Two-electron density-matrix bounds for trans-difluorodiazene (FNNF) with N1–F1 at 1.6 Å, (8e, 7o)

The model geometry is planar C2h, with these bond lengths in Å: N1–F1, N2–F2 1.35; N1–N2 1.22. Angle: F1–N1–N2 107°. Dihedral: F1–N1–N2–F2 180°. From there N1–F1 is set to 1.6 Å, the pieces moving rigidly. H is the Coulomb Hamiltonian of 8 electrons in the 7 natural orbitals of a ¹A′ CASSCF/cc-pVDZ solution, with 12 inner orbitals (10 a′, 2 a″) kept full. This finite model is defined by its integrals in double precision, and its lower bounds say nothing about the continuum.

Orbitals (Cs labels; main atomic weights):
1 (a′): on N2; N2 2s 64%, N2 2p 28%
2 (a′): σ(N2–F2); F2 2p 56%, N2 2p 36%
3 (a″): π(N1–N2); N1 2p 50%, N2 2p 47%
4 (a′): σ(N1–F1); F1 2p 59%, N1 2p 34%
5 (a′): σ*(N1–F1); N1 2p 46%, F1 2p 36%
6 (a″): π*(N1–N2); N2 2p 49%, N1 2p 48%
7 (a′): σ*(N2–F2); N2 2p 49%, F2 2p 27%

The determinant Φ with occupations |2222000⟩ lies at −307.5607 hartree. E is H's lowest singlet eigenvalue, in millihartree (mEh) from there, and −E will be called the correlation energy. How closely does each positivity condition bound E, and what does it forbid?

Energy bounds are rounded outwards (lower ones down, upper ones up). The gaps and percentages that follow come from the printed numbers, and are rounded down where marked ≥.

⟨H⟩ is linear in the one- and two-electron density matrices (the moments), so its minimum under conditions that every state obeys is a lower bound, here certified in interval arithmetic. The minimizing moments are called the optimum. With annihilators a, occupations n = a†a and their total N, ⟨B†B⟩ ≥ 0 for any linear combination B of monomials aa (D), a†a† (Q) or a†a (G). For aaa (T1) or a†aa (T2), the three-electron terms cancel in ⟨B†B + BB†⟩ ≥ 0. The moments are spin-invariant, and obey the sum rules ⟨X(N − 8)⟩ = ⟨XS_z⟩ = 0 for X = 1 or a†a. So the 8 electrons form 10 singlet and 18 triplet pairs, and the 6 holes 6 and 9. The 365 distinct moments fill blocks of these sizes.
operators | A′ | A″
D, Q, spin 0 | 18 | 10
D, Q, spin 1 | 11 | 10
G, spin 0 | 29 | 20
G, spin 1 | 29 | 20
T1, spin 1/2 | 60 | 52
T1, spin 3/2 | 15 | 20
T2, spin 1/2 | 185 | 158
T2, spin 3/2 | 75 | 72

H couples Φ by V = 226 mEh to a function with occupations |2220200⟩ that lies Δ = 855 above it, so those two alone reach about Δ/2 − √(V² + Δ²/4) = −56. Full CI (260 ¹A′ functions) gives a state Ψ with the leading weights |2222000⟩ 0.869, |2220200⟩ 0.053, |2202020⟩ 0.041, |2022002⟩ 0.011, |2022101⟩ 0.0037, |2121101⟩ 0.0029 and occupations 1.994, 1.957, 1.902, 1.875, 0.130, 0.101, 0.042. Ψ proves E ≤ −152.934 and is numerically exact, so a lower bound's gap to that is its own slack. Among cheaper upper bounds, CISD (51 functions) gives −141.2, CISDT (134 functions) gives −142.6 and CISDTQ (222 functions) gives −152.71.

In the ladder, Pauli caps each spin orbital at one electron. An eigenvalue is the least value of a condition's mean square over B with coefficients of norm 1, and the last column has those below −10⁻⁵ of the next two conditions, at each optimum.
conditions | E ≥ | gap | gap over −E | seconds | eigenvalues
D | −4617 | 4464.066 | 2919% | 0.1 | Q −3.0, G −12
D+Pauli | −3001 | 2848.066 | 1862% | 0.1 | Q −1.0, G −5.7
DQ | −587 | 434.066 | 284% | 0.2 | G −1.6, T1 −0.42
DG | −181.1 | 28.166 | 18% | 0.3 | Q −0.063, T1 −0.047
DQG | −166.49 | 13.556 | 8.9% | 0.3 | T1 −0.011, T2 −0.016
DQG+T1 | −157.86 | 4.926 | 3.2% | 0.7 | T2 −0.0033
DQG+T2 | −153.553 | 0.619 | 0.40% | 3.3 | T1 −0.00005
DQG+T1+T2 | −153.549 | 0.615 | 0.40% | 3.1 | –

D alone lets orbital 4 [σ(N1–F1)] hold 3.63 electrons, and Pauli closes 36% of the D gap.

The D+Pauli optimum violates Q, for example on orbital 4 [σ(N1–F1)]. For B = a†₄↑a†₄↓, B†B = (1−n₄↑)(1−n₄↓) = 1 − n₄↑ − n₄↓ + n₄↑n₄↓ has the mean 0.059 in Ψ, but −0.879 in that optimum. In all, Q closes 85% of the D+Pauli gap. Imposing this inequality alone gives E ≥ −2868, or 5.5% of the gain from Q.

The DQ optimum violates G, for example on orbitals 1 [on N2], 3 [π(N1–N2)] and 6 [π*(N1–N2)]. Take B₁ = a†₁↑a₆↑ and B₂ = a†₁↑a₃↑.
rounded mean of | Ψ | DQ
B₁†B₁ = (1−n₁↑)n₆↑ = n₆↑ − n₁↑n₆↑ | 0.002 | 0.035
B₂†B₂ = (1−n₁↑)n₃↑ = n₃↑ − n₁↑n₃↑ | 0.003 | −0.001
B₁†B₂ = (1 − n₁↑)a†₆↑a₃↑ | 0.000 | −0.092
The last column's −0.001 for B₂ is already impossible, and the cross term makes it worse. For B = B₁ + B₂, ⟨B†B⟩ = 0.035 − 0.001 − 2×0.092 = −0.150, against 0.005 in Ψ. In all, G closes 97% of the DQ gap. Imposing this 2×2 block alone gives E ≥ −585, or 0.5% of the gain from G. All of G on these 3 orbitals gives E ≥ −583, or 1.0% of that gain.

The DG optimum violates Q, for example on orbitals 1 [on N2] and 6 [π*(N1–N2)]. Take B₁ = a†₆↑a†₆↓ and B₂ = a†₁↑a†₁↓.
rounded mean of | Ψ | DG
B₁†B₁ = (1−n₆↑)(1−n₆↓) = 1 − n₆↑ − n₆↓ + n₆↑n₆↓ | 0.945 | 0.932
B₂†B₂ = (1−n₁↑)(1−n₁↓) = 1 − n₁↑ − n₁↓ + n₁↑n₁↓ | 0.002 | −0.002
B₁†B₂ = a₆↓a₆↑a†₁↑a†₁↓ = a†₁↑a†₁↓a₆↓a₆↑ | −0.034 | −0.098
The last column's −0.002 for B₂ is already impossible, and the cross term makes it worse. For B = B₁ + 6B₂, ⟨B†B⟩ = 0.932 − 36×0.002 − 12×0.098 = −0.316, against 0.609 in Ψ. In all, Q closes 52% of the DG gap. Imposing this 2×2 block alone gives E ≥ −180.2, or 6.2% of the gain from Q. All of Q on these 2 orbitals gives E ≥ −180.2, or 6.2% of that gain.

The DQG optimum violates T1, for example on orbitals 3 [π(N1–N2)], 4 [σ(N1–F1)], 5 [σ*(N1–F1)] and 6 [π*(N1–N2)]. Take B₁ = a₆↓a₆↑a₄↑ and B₂ = a₆↑a₅↓a₃↑ (braces are anticommutators).
rounded mean of | Ψ | DQG
{B₁†, B₁} = n₄↑n₆↑n₆↓ + (1−n₄↑)(1−n₆↑)(1−n₆↓) = 1 − n₄↑ − n₆↑ − n₆↓ + n₄↑n₆↑ + n₄↑n₆↓ + n₆↑n₆↓ | 0.1011 | 0.0982
{B₂†, B₂} = n₃↑n₅↓n₆↑ + (1−n₃↑)(1−n₅↓)(1−n₆↑) | 0.0016 | 0.0005
{B₁†, B₂} = −[n₆↑ + (1−n₆↑)]a†₄↑a†₆↓a₅↓a₃↑ = −a†₄↑a†₆↓a₅↓a₃↑ | −0.0091 | −0.0184
In the last column the cross term's size exceeds the Cauchy–Schwarz limit √(0.0982×0.0005) = 0.0070. For B = B₁ + 4B₂, ⟨B†B + BB†⟩ = 0.0982 + 16×0.0005 − 8×0.0184 = −0.0410, against 0.0539 in Ψ. In all, T1 closes 64% of the DQG gap. Imposing this 2×2 block alone gives E ≥ −166.38, or 1.3% of the gain from T1. All of T1 on these 4 orbitals gives E ≥ −166.08, or 4.8% of that gain.

The DQG optimum violates T2, for example on orbitals 2 [σ(N2–F2)], 6 [π*(N1–N2)] and 7 [σ*(N2–F2)]. Take B₁ = a†₆↑a₇↑a₂↑ and B₂ = a†₆↓a₇↑a₂↓.
rounded mean of | Ψ | DQG
{B₁†, B₁} = n₂↑(1−n₆↑)n₇↑ + (1−n₂↑)n₆↑(1−n₇↑) = n₆↑ − n₂↑n₆↑ + n₂↑n₇↑ − n₆↑n₇↑ | 0.0041 | 0.0002
{B₂†, B₂} = n₂↓(1−n₆↓)n₇↑ + (1−n₂↓)n₆↓(1−n₇↑) | 0.0035 | −0.0007
{B₁†, B₂} = −[n₇↑ + (1−n₇↑)]a†₂↑a†₆↓a₆↑a₂↓ = −a†₂↑a†₆↓a₆↑a₂↓ | −0.0005 | −0.0028
The last column's −0.0007 for B₂ is already impossible, and the cross term makes it worse. For B = B₁ + B₂, ⟨B†B + BB†⟩ = 0.0002 − 0.0007 − 2×0.0028 = −0.0061, against 0.0066 in Ψ. In all, T2 closes 95% of the DQG gap. Imposing this 2×2 block alone gives E ≥ −166.40, or 0.7% of the gain from T2. All of T2 on these 3 orbitals gives E ≥ −166.39, or 0.8% of that gain.

The DQG+T1 optimum violates T2, for example on orbitals 1 [on N2] and 3 [π(N1–N2)]. For B = a†₁↓a₃↑a₁↑, {B†, B} = n₁↑(1−n₁↓)n₃↑ + (1−n₁↑)n₁↓(1−n₃↑) = n₁↓ − n₁↑n₁↓ + n₁↑n₃↑ − n₁↓n₃↑ has the mean 0.0006 in Ψ, but −0.0003 in that optimum. In all, T2 closes 88% of the DQG+T1 gap. Imposing this inequality alone gains next to nothing. All of T2 on these 2 orbitals gains next to nothing.

The optima's moments, here and above, are uncertified. In this selection, n with no arrow counts both spins, and S is an orbital's spin.
rounded mean of | Ψ | DQG+T1+T2 | DQG+T1 | DQG | DQ
n₁ | 1.994 | 1.993 | 1.991 | 1.988 | 1.776
n₂ | 1.957 | 1.956 | 1.955 | 1.953 | 1.407
n₃ | 1.902 | 1.901 | 1.897 | 1.892 | 1.486
n₄ | 1.875 | 1.874 | 1.869 | 1.866 | 1.154
n₅ | 0.130 | 0.131 | 0.136 | 0.142 | 0.938
n₆ | 0.101 | 0.102 | 0.107 | 0.112 | 0.584
n₇ | 0.042 | 0.042 | 0.045 | 0.047 | 0.655
a†₅↑a†₅↓a₄↓a₄↑ | −0.230 | −0.230 | −0.234 | −0.241 | −0.025
a†₆↑a†₆↓a₃↓a₃↑ | −0.205 | −0.205 | −0.206 | −0.203 | −0.289
a†₇↑a†₇↓a₂↓a₂↑ | −0.110 | −0.110 | −0.111 | −0.113 | −0.057
S₅·S₇ | −0.005 | −0.006 | −0.005 | −0.002 | −0.084

So −153.549 ≤ E ≤ −152.934. CISD provably holds at least 141.2/166.49 ≥ 84.8% of the correlation energy by DQG, and 141.2/153.549 ≥ 91.9% by DQG+T1+T2.